Ising model on the square bilayer, with J₁, J₁′, J₂, J₂′, J₃ and J₄

The infinite square bilayer consists of the integer points (x, y, z) with z = 0 or 1, with metric R² = x² + y² + z². Each site has a spin σ = ±1, and H = Σ J σᵢσⱼ, counting each pair once, with couplings labelled by symmetry class.

class | R² | example | pairs per site
1 | 1 | (0,0,0) to (1,0,0), Δz = 0 | 2
1′ | 1 | (0,0,0) to (0,0,1), Δz = ±1 | 1/2
2 | 2 | (0,0,0) to (1,0,1), Δz = ±1 | 2
2′ | 2 | (0,0,0) to (1,1,0), Δz = 0 | 2
3 | 3 | (0,0,0) to (1,1,1) | 2
4 | 4 | (0,0,0) to (2,0,0) | 2

Bound the ground-state energy per site, E₀, for (J₁, J₁′, J₂, J₂′, J₃, J₄) = (8, 7, 1, 4, 2, 4), (−6, −5, −1, 1, 1, 2), (10, −10, −5, 6, −2, 5), (3, −3, 2, 1, 1, 1) and (4, 3, 1, 2, 1, 1).

With spatial averages C = ⟨σᵢσⱼ⟩, the energy per site is E = 2J₁C₁ + (1/2)J₁′C₁′ + 2J₂C₂ + 2J₂′C₂′ + 2J₃C₃ + 2J₄C₄. An inequality that holds in every state of a small cluster can be averaged over all the cluster's symmetry images. That makes it a linear constraint on these moments in any configuration, periodic or not. Below, a, b, c, … are the values on a cluster's sites, in order, and brackets give the classes of their pairs. Each step adds a constraint that the last optimum violates, and minimizes E again. The steps were picked from a wider search, with the final certificate known.

For (8, 7, 1, 4, 2, 4), E = 16C₁ + (7/2)C₁′ + 2C₂ + 8C₂′ + 4C₃ + 8C₄. Term by term, E ≥ −83/2 at the moments (C₁, C₁′, C₂, C₂′, C₃, C₄) = (−1, −1, −1, −1, −1, −1).
On the straight row a (0,0,0), b (1,0,0), c (2,0,0) [ab, bc in class 1; ac in 4], ⟨(a+b+c)²⟩ = 3 + 4C₁ + 2C₄ ≥ 1, as the sum is odd, so L₁ = 1 + 2C₁ + C₄ ≥ 0. It was −2 at the last optimum; now linear programming gives E ≥ −51/2 at (−1, −1, −1, −1, −1, 1).
On the right triangle a (0,0,0), b (1,1,0), c (0,0,1) [ac in 1′; ab in 2′; bc in 3], (a+b+c)² ≥ 1 gives L₂ = 1 + C₁′ + C₂′ + C₃ ≥ 0. It was −2; now E ≥ −37/2 at (−1, 1, −1, −1, −1, 1).
On (1,0,0), (0,1,0), (0,0,1) [ac, bc in 2; ab in 2′], (a+b+c)² ≥ 1 gives L₃ = 1 + 2C₂ + C₂′ ≥ 0. It was −2; now E ≥ −33/2 at (−1, 1, 0, −1, −1, 1).
On (0,0,0), (1,0,0), (0,1,0) [ab, ac in 1; bc in 2′], (a+b+c)² ≥ 1 gives L₄ = 1 + 2C₁ + C₂′ ≥ 0. It was −2, but (0, 1, 0, −1, −1, −1) still reaches −33/2.
On (0,0,0), (2,0,0), (1,1,0) [ac, bc in 2′; ab in 4], (a+b+c)² ≥ 1 gives L₅ = 1 + 2C₂′ + C₄ ≥ 0. It was −2; now E ≥ −85/6 at (−1/3, 1/3, −1/3, −1/3, −1, −1/3).
On (0,0,0), (2,0,0), (1,1,1) [ac, bc in 3; ab in 4], (a+b+c)² ≥ 1 gives L₆ = 1 + 2C₃ + C₄ ≥ 0. It was −4/3; now E ≥ −83/6 at (−1/3, −1/3, −1/3, −1/3, −1/3, −1/3).
On a (0,0,0), b (1,0,0), c (0,1,0), d (1,0,1), e (0,1,1) [ab, ac in 1; bd, ce in 1′; ad, ae in 2; bc, de in 2′; be, cd in 3], ⟨(a+b+c+d+e)²⟩ = 5 + 4C₁ + 4C₁′ + 4C₂ + 4C₂′ + 4C₃ ≥ 1, so L₇ = 1 + C₁ + C₁′ + C₂ + C₂′ + C₃ ≥ 0. It was −2/3; now E ≥ −25/2 at (−1/3, −1/3, 1/3, −1/3, −1/3, −1/3).
On the centred square a (0,−1,0), b (−1,0,0), c (0,0,0), d (1,0,0), e (0,1,0) [ac, bc, cd, ce in 1; ab, ad, be, de in 2′; ae, bd in 4], ⟨(a+b+c+d+e)²⟩ = 5 + 8C₁ + 8C₂′ + 4C₄ ≥ 1, so L₈ = 1 + 2C₁ + 2C₂′ + C₄ ≥ 0. It was −2/3; now E ≥ −23/2 at (0, −1, 0, 0, 0, −1).
The certificate is E + 23/2 = 4L₁ + L₆ + 2L₇ + 3L₈ + (3/2)(1 + C₁′), in which no term is negative. From above, a search of periodic cells suggests σ = −1 only where x − y + 2z ≡ 0, 1 mod 4 (8-site cell). Per cell 8 of 16, 4 of 4, 8 of 16, 8 of 16, 8 of 16 and 16 of 16 pairs are antiparallel, which matches the optimum, so E₀ = −23/2.
Relative to the ordering energy (a uniformly random configuration’s energy minus this one’s), 23/2, the gap went 261%, 122%, 61%, 43%, 43%, 23%, 20%, 8.7%, 0, and dropping one constraint reopens it to 70% (L₁), 4.3% (L₆), 11% (L₇) or 8.7% (L₈). For general couplings the multipliers are 2J₁ − 2J₂ − J₂′ + J₃ − 2J₄ on L₁, 2J₁ − 4J₂ + 2J₃ − 4J₄ on L₂, J₂ + 2J₄ − J₁ on L₆, 2J₂ on L₇, J₂ + J₂′ + 2J₄ − J₁ − J₃ on L₈ and (J₁′ + 4J₂ + 8J₄ − 4J₁ − 4J₃)/2 on (1 + C₁′). Varying J₂ alone, the proof holds for 1/4 ≤ J₂ ≤ 1.

For (−6, −5, −1, 1, 1, 2), E = −12C₁ − (5/2)C₁′ − 2C₂ + 2C₂′ + 2C₃ + 4C₄. With L₁ to L₈, E ≥ −41/2 at (1, 1, 1, 0, 0, −1).
On the sites of L₁, (a−b+c)² ≥ 1 gives L₉ = 1 − 2C₁ + C₄ ≥ 0. It was −2; now E ≥ −33/2 at (1, 1, 1, −1, −1, 1).
On the sites of L₄, (b+c−a)² ≥ 1 gives L₁₀ = 1 − 2C₁ + C₂′ ≥ 0. It was −2; now E ≥ −25/2 at (1, 1, 1, 1, −1, 1).
On the sites of L₂, (b+c−a)² ≥ 1 gives L₁₁ = 1 − C₁′ − C₂′ + C₃ ≥ 0. It was −2; now E ≥ −67/6 at (1/3, 1, 1, −1/3, −1/3, −1/3).
On (0,0,0), (2,0,0), (1,0,1) [ac, bc in 2; ab in 4], (a+b−c)² ≥ 1 gives L₁₂ = 1 − 2C₂ + C₄ ≥ 0. It was −4/3; now E ≥ −59/6 at (1/3, 1, 1/3, −1/3, −1/3, −1/3).
On a (0,−1,0), b (−1,0,0), c (1,0,0), d (0,1,0), e (0,0,1) [ae, be, ce, de in 2; ab, ac, bd, cd in 2′; ad, bc in 4], ⟨(a+b+c+d−e)²⟩ = 5 − 8C₂ + 8C₂′ + 4C₄ ≥ 1, so L₁₃ = 1 − 2C₂ + 2C₂′ + C₄ ≥ 0. It was −2/3; now E ≥ −19/2 at (1/2, 1, 1/2, 0, 0, 0).
The certificate is E + 19/2 = 3L₉ + 3L₁₀ + 2L₁₁ + (1/2)L₁₂ + (1/2)L₁₃ + (1/2)(1 − C₁′). Take σ = −1 only where y ≡ 0, 1 mod 4 (8-site cell). Per cell 4 of 16, 0 of 4, 4 of 16, 8 of 16, 8 of 16 and 8 of 16 pairs are antiparallel, which matches the optimum, so E₀ = −19/2.
Relative to the ordering energy, 19/2, the gap went 116%, 74%, 32%, 18%, 3.5%, 0, and dropping one constraint reopens it to 53% (L₉), 53% (L₁₀), 32% (L₁₁), 3.5% (L₁₂) or 3.5% (L₁₃). The simpler choice of σ = +1 everywhere has moments (1, 1, 1, 1, 1, 1), so the certificate's nonzero term is L₁₃ = 2, and it lies (1/2)·2 = 1 above the lower bound.

For (10, −10, −5, 6, −2, 5), E = 20C₁ − 5C₁′ − 10C₂ + 12C₂′ − 4C₃ + 10C₄. With L₁ to L₁₃, E ≥ −24 at (−1/2, 1, 1/2, 0, 1, 0).
On the sites of L₂, (a+b−c)² ≥ 1 gives L₁₄ = 1 − C₁′ + C₂′ − C₃ ≥ 0. It was −1; now E ≥ −20 at (−1/2, 1, 1/2, 0, 0, 0).
On (0,0,0), (1,0,0), (0,0,1) [ab in 1; ac in 1′; bc in 2], (a+b−c)² ≥ 1 gives L₁₅ = 1 + C₁ − C₁′ − C₂ ≥ 0. It was −1; now E ≥ −19 at (−1/2, 0, 1/2, 0, 1, 0).
On the sites of L₇, ⟨(a+b+c−d−e)²⟩ = 5 + 4C₁ − 4C₁′ − 4C₂ + 4C₂′ − 4C₃ ≥ 1, so L₁₆ = 1 + C₁ − C₁′ − C₂ + C₂′ − C₃ ≥ 0. It was −1; now E ≥ −15 at (−1/2, 0, 1/2, 0, 0, 0).
The certificate is E + 15 = (7/2)L₁ + 4L₈ + (5/2)L₁₂ + L₁₅ + 4L₁₆. Take σ = −1 only where x − y ≡ 0, 1 mod 4 (8-site cell). Per cell 8 of 16, 0 of 4, 8 of 16, 8 of 16, 8 of 16 and 16 of 16 pairs are antiparallel, and the moments are (0, 1, 0, 0, 0, −1), so E₀ = −15.
Relative to the ordering energy, 15, the gap went 60%, 33%, 27%, 0, and dropping one constraint reopens it to 47% (L₁), 6.7% (L₈), 3.3% (L₁₅) or 27% (L₁₆). Dropping just L₁₂ costs nothing. The simpler choice of σ = −1 only where y ≡ 0 mod 2 (4-site cell) has moments (0, 1, 0, −1, −1, 1), so the certificate's nonzero terms are L₁ = 2 and L₁₂ = 2, and it lies (7/2)·2 + (5/2)·2 = 12 above the lower bound.

For (3, −3, 2, 1, 1, 1), E = 6C₁ − (3/2)C₁′ + 4C₂ + 2C₂′ + 2C₃ + 2C₄. With L₁ to L₁₆, E ≥ −27/4 at (−1/2, 1/2, −1/2, 0, −1/2, 0).
On (0,0,0), (0,1,0), (1,0,1) [ab in 1; ac in 2; bc in 3], (a+b+c)² ≥ 1 gives L₁₇ = 1 + C₁ + C₂ + C₃ ≥ 0. It was −1/2; now E ≥ −13/2 at (−1/2, 1, −1/2, 0, 0, 0).
The certificate is E + 13/2 = (3/2)L₁ + L₃ + (1/2)L₈ + 2L₁₇ + (3/2)(1 − C₁′). Take σ = −1 only where 2x + y ≡ 0, 1 mod 4 (8-site cell). Per cell 12 of 16, 0 of 4, 12 of 16, 8 of 16, 8 of 16 and 8 of 16 pairs are antiparallel, which matches the optimum, so E₀ = −13/2.
Relative to the ordering energy, 13/2, the gap went 3.8%, 0, and dropping one constraint reopens it to 46% (L₁), 15% (L₃), 5.1% (L₈) or 3.8% (L₁₇). For general couplings the multipliers are (J₁ + J₂ − 2J₂′ − 2J₃ + 2J₄)/2 on L₁, J₂ − J₃ on L₃, J₁ − J₃ − 2J₄ on L₄, (2J₂′ + 2J₃ + 2J₄ − J₁ − J₂)/2 on L₈, 2J₃ on L₁₇ and −J₁′/2 on (1 − C₁′). Varying J₂ alone, the proof holds for 1 ≤ J₂ ≤ 3. Above 3 the structure is beaten by σ = −1 only where x + y ≡ 0 mod 2 (4-site cell), with moments (−1, 1, −1, 1, 1, 1).

For (4, 3, 1, 2, 1, 1), E = 8C₁ + (3/2)C₁′ + 2C₂ + 4C₂′ + 2C₃ + 2C₄. With L₁ to L₁₇, E ≥ −5 at (−1/2, 0, −1/2, 0, 0, 0).
On a (0,0,0), b (1,0,0), c (0,1,0), d (1,1,0), e (0,0,1) [ab, ac, bd, cd in 1; ae in 1′; be, ce in 2; ad, bc in 2′; de in 3], ⟨(a+b+c+d+e)²⟩ = 5 + 8C₁ + 2C₁′ + 4C₂ + 4C₂′ + 2C₃ ≥ 1, so L₁₈ = 2 + 4C₁ + C₁′ + 2C₂ + 2C₂′ + C₃ ≥ 0. It was −1; now E ≥ −19/4 at (−1/2, −1/2, 1/2, 0, −1/2, 0).
On a (−1,0,0), b (0,0,0), c (1,0,0), d (0,1,0), e (0,1,1) [ab, bc, bd in 1; de in 1′; be in 2; ad, cd in 2′; ae, ce in 3; ac in 4], ⟨(a+b+c+d+e)²⟩ = 5 + 6C₁ + 2C₁′ + 2C₂ + 4C₂′ + 4C₃ + 2C₄ ≥ 1, so L₁₉ = 2 + 3C₁ + C₁′ + C₂ + 2C₂′ + 2C₃ + C₄ ≥ 0. It was −1/2; now E ≥ −9/2 at (−1/2, −1, 1/2, 0, 0, 0).
The certificate is E + 9/2 = L₁ + (1/2)L₄ + (1/2)L₇ + (1/2)L₈ + (1/2)L₁₈ + (1/2)L₁₉. Take σ = −1 only where 2x + y + 2z ≡ 0, 1 mod 4 (8-site cell). Per cell 12 of 16, 4 of 4, 4 of 16, 8 of 16, 8 of 16 and 8 of 16 pairs are antiparallel, which matches the optimum, so E₀ = −9/2.
Relative to the ordering energy, 9/2, the gap went 11%, 5.6%, 0, and dropping one constraint reopens it to 33% (L₁), 3.7% (L₈), 11% (L₁₈) or 5.6% (L₁₉). Dropping just L₄ or L₇ costs nothing. As C₁ = −1/2 + (1/4)L₁ + (1/2)L₄ − (1/4)L₈, any configuration within ε of E₀ has −1/2 − (1/2)ε ≤ C₁ ≤ −1/2 + ε.

The searches whose results were kept took 0.6 s.